Weighted clusters for the spin-1/2 Heisenberg model in a field on a modulated body-centred cubic lattice, J = (1, 1, 0.8, 0.2), h = 3

Spins 1/2 sit on an infinite body-centred cubic lattice with a periodic pattern of couplings. Its 3D cell has four sites (A1 to A4), and A2(−1,0,0) is A2 shifted by (−1,0,0) cells. Each cell's 16 bonds form four classes of equivalent bonds:
class 1, J₁ = 1: A1–A2, A1–A2(−1,0,0), A3–A4, A3–A4(1,0,0) (making chains)
class 2, J₂ = 1: A1–A2(0,−1,0), A1–A2(−1,−1,0), A3–A4(0,−1,0), A3–A4(1,−1,0) (making chains)
class 3, J₃ = 0.8: A1–A3, A1–A3(−1,0,0), A2–A4, A2–A4(1,0,0) (making chains)
class 4, J₄ = 0.2: A1–A4(0,0,1), A1–A4(−1,0,1), A2–A3(0,1,1), A2–A3(−1,1,1) (making chains)
At these couplings classes 1 and 2 are also equivalent to each other, but only symmetries that keep each class are used.
H = Σ J Sᵢ·Sⱼ − h Σ Sᶻᵢ counts each bond once, with h = 3 and ħ = 1. Bound the ground-state energy per site, e.

Bounds are rounded outwards (lower ones down, upper ones up), and a tiny safety margin can shift even round values. Unless stated otherwise, gaps and percentages come from the printed numbers.

Let c₁, c₂, c₃, c₄ be the means of ⟨S·S⟩ over each class and m that of ⟨Sᶻ⟩ over the sites. Then e = c₁ + c₂ + 0.8 c₃ + 0.2 c₄ − 3m. Let each bond take the field 0.5 |J| from each end. One bond splits by its total Sᶻ, with levels −0.75, 0.25, −0.25, 0.75 in classes 1 and 2; −0.6, 0.2, −0.2, 0.6 in class 3; −0.15, 0.05, −0.05, 0.15 in class 4. Term by term, e ≥ −2 × 0.75 − 0.6 − 0.15 = −2.2500.

Any state bounds e from above. These repeat a unit along the given cell vectors, perhaps with commuting or disjoint gates on top, so that interval arithmetic can evaluate them on the infinite lattice.
optimized unit | repeated by | e ≤
eight unentangled spins | (1,0,0) (1,−1,−2) (0,1,0) | −1.125 + 10⁻⁶
eight spins with 32 commuting gates exp(−iθSᶻSᶻ), one a bond, in local axes | (1,0,0) (1,−1,−2) (0,1,0) | −1.1920
two 12-site clusters | (2,−1,0) (1,1,0) (1,−1,−2) | −1.1689
one 16-site cluster joined by four 4-site gates | (1,1,0) (1,−1,0) (1,−1,−2) | −1.1932

For Anderson's cluster bound, spread one cell's total couplings, 4 for c₁, 4 for c₂, 3.2 for c₃, 0.8 for c₄ and −12 for m, over the matching terms in a cluster, to make an operator W. Averaged over its symmetry copies, ⟨W⟩ = 4e in the ground state, so e ≥ λ/4 for its lowest eigenvalue λ. The weights can be tuned, and other terms added with weights that cancel over equivalent places, since neither changes that average. These are five of 38 clusters tried with tuned weights, each the best trade-off of bound and simplicity in its size range, except IV, picked as a weaker contrast:
I, a square with three of its 22 neighbours: A1, A2, A1(1,0,0), A2(0,−1,0), A4(0,0,1), A4(0,−1,0), A4(1,−1,0)
II, a square with four of its 22 neighbours: A1, A2, A1(1,0,0), A2(0,−1,0), A3, A4(0,0,1), A2(1,0,0), A2(−1,0,0)
III, a square with eight of its 20 neighbours: A1, A2, A4, A2(−1,0,0), A1(0,1,0), A3(−1,1,1), A3, A3(−1,0,0), A3(0,1,0), A3(−1,1,0), A4(1,0,0), A4(−1,0,0)
IV, a square with eight of its 20 neighbours: A1, A3, A4(0,−1,0), A2(0,−1,0), A1(1,0,0), A3(−1,0,0), A2(−1,−1,0), A4(1,−1,0), A4(0,0,1), A2(0,−1,−1), A3(−1,0,1), A1(1,−1,−1)
V, A1 with its eight neighbours and five further sites: A1, A2(0,−1,0), A2(−1,−1,0), A3(−1,0,1), A4(0,0,1), A4(−1,0,1), A2, A2(−1,0,0), A3(−1,1,1), A3, A3(−1,0,0), A4(0,−1,0), A1(1,0,0), A1(−1,0,0)

The table has certified lower bounds on e, with the number of free weights in brackets. The gap is from a row's best bound to the best trial state's energy, relative to that energy's magnitude, 1.1932.
cluster | sites | bonds by class | equal weights | tuned weights | added pair terms | added three-site terms | gap | seconds
I | 7 | 2+2+2+2 | −1.7671 | −1.4107 (4) | −1.4080 (8) | −1.4020 (12) | 17% | 0.6
II | 8 | 4+2+2+2 | −1.8485 | −1.3577 (6) | −1.3494 (12) | −1.3465 (20) | 13% | 1
III | 12 | 6+6+8+2 | −1.3726 | −1.2910 (14) | −1.2748 (48) | not run | 6.8% | 5
IV | 12 | 2+6+6+8 | −1.6737 | −1.4742 (5) | −1.4656 (15) | −1.4618 (63) | 23% | 15
V | 14 | 6+8+6+8 | −1.4104 | −1.2779 (18) | −1.2605 (68) | not run | 5.6% | 45
On V, tuned weights close 61% of the gap from −1.4104 and added pair terms 8.0%. The 8 sites of II beat the 12 of IV by 0.1153.

Number the sites of II from 1 to 8. Each row's terms share its weight evenly.
for | terms | equal weight | mean in a ground state of that W | tuned weight
c₁ | 1–2, 2–3 | 2 | −0.311 | 2.17
c₁ | 1–8, 3–7 | 2 | −0.284 | 1.83
c₂ | 1–4, 3–4 | 4 | −0.435 | 4
c₃ | 1–5, 3–5 | 3.2 | −0.406 | 3.2
c₄ | 1–6, 3–6 | 0.8 | −0.203 | 0.8
m | 1, 3 | −3 | −0.276 | −6.62
m | 2 | −1.5 | 0.439 | −0.89
m | 4 | −1.5 | 0.316 | −2.1
m | 5 | −1.5 | 0.354 | −1.53
m | 6 | −1.5 | 0.491 | −0.24
m | 7, 8 | −3 | 0.476 | −0.62
Equal weights let m be −0.276 on site 1 but 0.491 on the equivalent site 6. Tuning gives these two terms the weights −3.3 and −0.24, and both means become 0.183 in a mixture of the tuned W's lowest states. For total Sᶻ = 0, 1, 2, 3, 4, W's lowest levels are −5.3152, −5.4301, −5.4307, −4.9000, −3.0000, and no other sector goes below the least of them. With these rounded weights, interval Cholesky factorization proves W ≥ −5.4307, so e ≥ −1.3577.

That optimum still tells apart operators that the lattice makes equivalent. Added terms equalize the sets (a), (b) and (c) in turn, each the best of up to four tried, using three of the six further free weights.
set | added terms | mean just before its turn | weight
(a) | Sᶻ₁Sᶻ₃ | 0.052 | 0.87
(a) | Sᶻ₂Sᶻ₇, Sᶻ₂Sᶻ₈ | 0.010 | −0.87
(b) | SˣSˣ + SʸSʸ on 2–6 | 0.235 | 0.23
(b) | SˣSˣ + SʸSʸ on 4–6 | 0.198 | −0.23
(c) | SˣSˣ + SʸSʸ on 1–2, 2–3 | −0.233 | −1.25
(c) | SˣSˣ + SʸSʸ on 1–8, 3–7 | −0.229 | 1.25
The eleven earlier weights are now 3, 1, 4, 3.2, 0.8, −6.95, −0.84, −2.14, −1.53, −0.21, −0.33. With this rounding, W ≥ −5.4005, so e ≥ −1.3502, a gain of 0.0075. With unrounded weights, the three steps bring 73%, 18% and 9% of the gain. The table's −1.3494 comes from a separate certificate, with all twelve free weights tuned to seven decimals.

The best lower bound is the table's entry for V with added pair terms, whose certificate isn't printed. So −1.2605 ≤ e ≤ −1.1932, which is 0.0682 to 0.1355 below the unentangled state's −1.125. Diagonalizing 16 sites with periods (2,1,0) (1,0,1) (1,−1,−1) gives an uncertified −1.1578, which the upper bound rules out for the infinite lattice.
uncertified mean | optimum of cluster V | best trial state | difference × coefficient in e
c₁ | −0.2224 | −0.1887 | 0.0337
c₂ | −0.2172 | −0.1887 | 0.0285
c₃ | −0.1989 | −0.1607 | 0.0306
c₄ | −0.1346 | −0.1295 | 0.0010
m | 0.2116 | 0.2204 | −0.0264
The last column adds up to 0.0674, which differs from cluster V's gap of 0.0673 owing to rounding.

Retuning cluster III, without added terms, at other values of h gives these bounds, beside some of its uncertified means:
h | e ≥ | m
0 | −1.0111 | 0.00
1 | −1.0371 | 0.06
2 | −1.1285 | 0.13
4 | −1.5285 | 0.26
5 | −1.8460 | 0.33
7 | −2.7501 | 0.50
Used as a trial state at another h, the original ground state has energy e + (−m)(h − 3), which can't be below that row's bound. Since e ≤ −1.1932, h = 5 gives m ≤ (−1.8460 + 1.1932)/(−2) ≤ 0.327 and h = 1 gives m ≥ (−1.0371 + 1.1932)/2 ≥ 0.078.